Rydberg blockade on a king's graph with vacancies (15 atoms), at detuning Δ = 6

15 atoms sit on a square grid of spacing 1 (dots are empty):
  .  1  2  .  3
  .  4  5  6  .
  .  7  8  9 10
 11 12 13 14 15
A radius of 1.6 blockades 35 pairs. No such pair may be doubly excited. In units of half the Rabi frequency, H = −Σ σˣᵢ − Δk on the allowed configurations, where k counts excited atoms and Δ = 6. Bound the lowest energy E₀.

Bounds, including those on Hψ/ψ, ⟨k⟩ and the cliques' levels, are rounded outwards (lower ones down, upper ones up) unless marked ≈. Widths come from the printed bounds.

Keeping the blockade only inside the cliques {1,2,4,5}, {3,6}, {7,8,12,13}, {9,10,14,15}, {11} enlarges the space, which can only lower the energy. Each clique is then a superatom whose drive grows as √size, with lowest level −(6 + √(36 + 4×4))/2 > −6.606, −(6 + √(36 + 4×2))/2 > −6.317 and −(6 + √(36 + 4×1))/2 > −6.163, so E₀ ≥ −3×6.606 − 6.317 − 6.163 = −32.298.

Off-diagonal elements are ≤ 0, so E₀ ≥ min Hψ/ψ for any ψ > 0 (Barta). The N(k) configurations with k excitations leave at most F(k) atoms free to be excited. Take ψ = 1.65ᵏ. Then Hψ/ψ (last column) is lowest for an excited set that leaves the most free:
k | N | such a set | its free atoms | F | −k/1.65 − 6k − 1.65F ≥
0 | 1 | {} | {1…15} | 15 | −24.75
1 | 15 | {3} | {1,2,4,5,7…15} | 13 | −28.06
2 | 70 | {3,11} | {1,2,4,5,8,9,10,13,14,15} | 10 | −29.72
3 | 128 | {1,3,11} | {8,9,10,13,14,15} | 6 | −29.72
4 | 87 | {3,10,11,13} | {1,2,4,5} | 4 | −33.03
5 | 14 | {1,3,8,10,11} | {} | 0 | −33.04
So this ψ gives E₀ ≥ −33.04. From above, ψ = 7.1ᵏ weights the rows by N×50.41ᵏ, mostly k = 4 (10.9%) and k = 5 (88.7%). The unrounded weights give ⟨k⟩ ≥ 4.8841, so E₀ ≤ −(6 + 2/7.1)⟨k⟩ ≤ −30.68.

Now let ψ be any function of k. Barta gives E₀ ≥ −32.85 if every ratio r(k) = ψ(k+1)/ψ(k) has F(k)r(k) ≤ 32.85 − 6k − k/r(k−1). Rounding each down:
  r(0) = 32.85/15 → 2.19
  r(1) = (32.85 − 6 − 1/2.19)/13 → 2.03
  r(2) = (32.85 − 12 − 2/2.03)/10 → 1.986
  r(3) = (32.85 − 18 − 3/1.986)/6 → 2.223
  r(4) = (32.85 − 24 − 4/2.223)/4 → 1.762
and finally 32.85 − 30 − 5/1.762 ≈ 0.012 ≥ 0. This is a tridiagonal eigenproblem with squared off-diagonals (k+1)F(k) = 15, 26, 30, 24, 20. Rayleigh's upper bound replaces F(k) by its mean (k+1)N(k+1)/N(k), giving 15, 2²×70/15 ≈ 18.7, 3²×128/70 ≈ 16.5, 4²×87/128 ≈ 10.9, 5²×14/87 ≈ 4.02.

Or each excited atom brings its own factor:
atoms | neighbours | factor | true occupation ≈
3 | 3: {6} | 3.52 | 0.94
11 | 11: {7,12} | 5.52 | 0.97
1 | 1: {2,4,5} | 1.72 | 0.30
15 | 15: {9,10,14} | 3.04 | 0.53
2 | 2: {1,4,5,6} | 1.72 | 0.26
10 | 10: {6,9,14,15} | 3.04 | 0.43
12 | 12: {7,8,11,13} | 0.33 | <0.0001
4 | 4: {1,2,5,7,8} | 1.72 | 0.19
13 | 13: {7,8,9,12,14} | 3.37 | 0.86
14 | 14: {8,9,10,13,15} | 0.26 | <0.0001
6 | 6: {2,3,5,8,9,10} | 2.76 | 0.03
7 | 7: {4,5,8,11,12,13} | 0.33 | <0.0001
5 | 5: {1,2,4,6,7,8,9} | 1.51 | 0.17
9 | 9: {5,6,8,10,13,14,15} | 0.26 | <0.0001
8 | 8: {4,5,6,7,9,12,13,14} | 2.66 | 0.10
Of the 315 configurations, none is worse than the first of these three:
  {3,12,14} excited, {1,2,4,5} free: −18 − 1/3.52 − 1/0.33 − 1/0.26 − 3×1.72 − 1.51 ≥ −31.831
  {12,14} excited, {1…6} free: −12 − 1/0.33 − 1/0.26 − 3×1.72 − 3.52 − 1.51 − 2.76 ≥ −31.827
  {3,5,12,14} excited, none free: −24 − 1/3.52 − 1/1.51 − 1/0.33 − 1/0.26 ≥ −31.823
So E₀ ≥ −31.831, against −33.04 with one factor.

Barta's and Rayleigh's bounds, each optimized separately, with parameters counted after symmetry and widths relative to the 1.4637 that driving provably gains below −30:
  ψ(k), from the two tridiagonal eigenvalues (5 parameters): [−32.8408, −30.6967], 146%
  a factor per excited atom (15 parameters): [−31.7525, −31.4434], 21%
  × a function of k (19 parameters): [−31.7131, −31.4434], 18%
  × a factor per free atom (30 parameters, 0.3 s): [−31.4910, −31.4629], 1.9%
  × pair factors at distance 2 in the blockade graph (64 parameters, 0.8 s): [−31.4826, −31.4630], 1.3%
  eigenvector (all 315 configurations): [−31.4638, −31.4637]

With 64 parameters, the ψ found by minimizing ⟨H⟩ has min Hψ/ψ ≈ −34.80, while Barta's best ψ has ⟨H⟩ ≈ −31.4618.

Eigenvectors also give E₀ ≥ −30.2705 at Δ = 5.75 and −32.661 at 6.25. By concavity in Δ, the ground state's ⟨k⟩ lies between 4(31.4637 − 30.2705) = 4.7728 and 4(32.661 − 31.4637) = 4.7892. So a measurement finds one of the 14 maximum independent sets with probability ≥ ⟨k⟩ − 4 ≥ 0.7728 (numerically 0.80).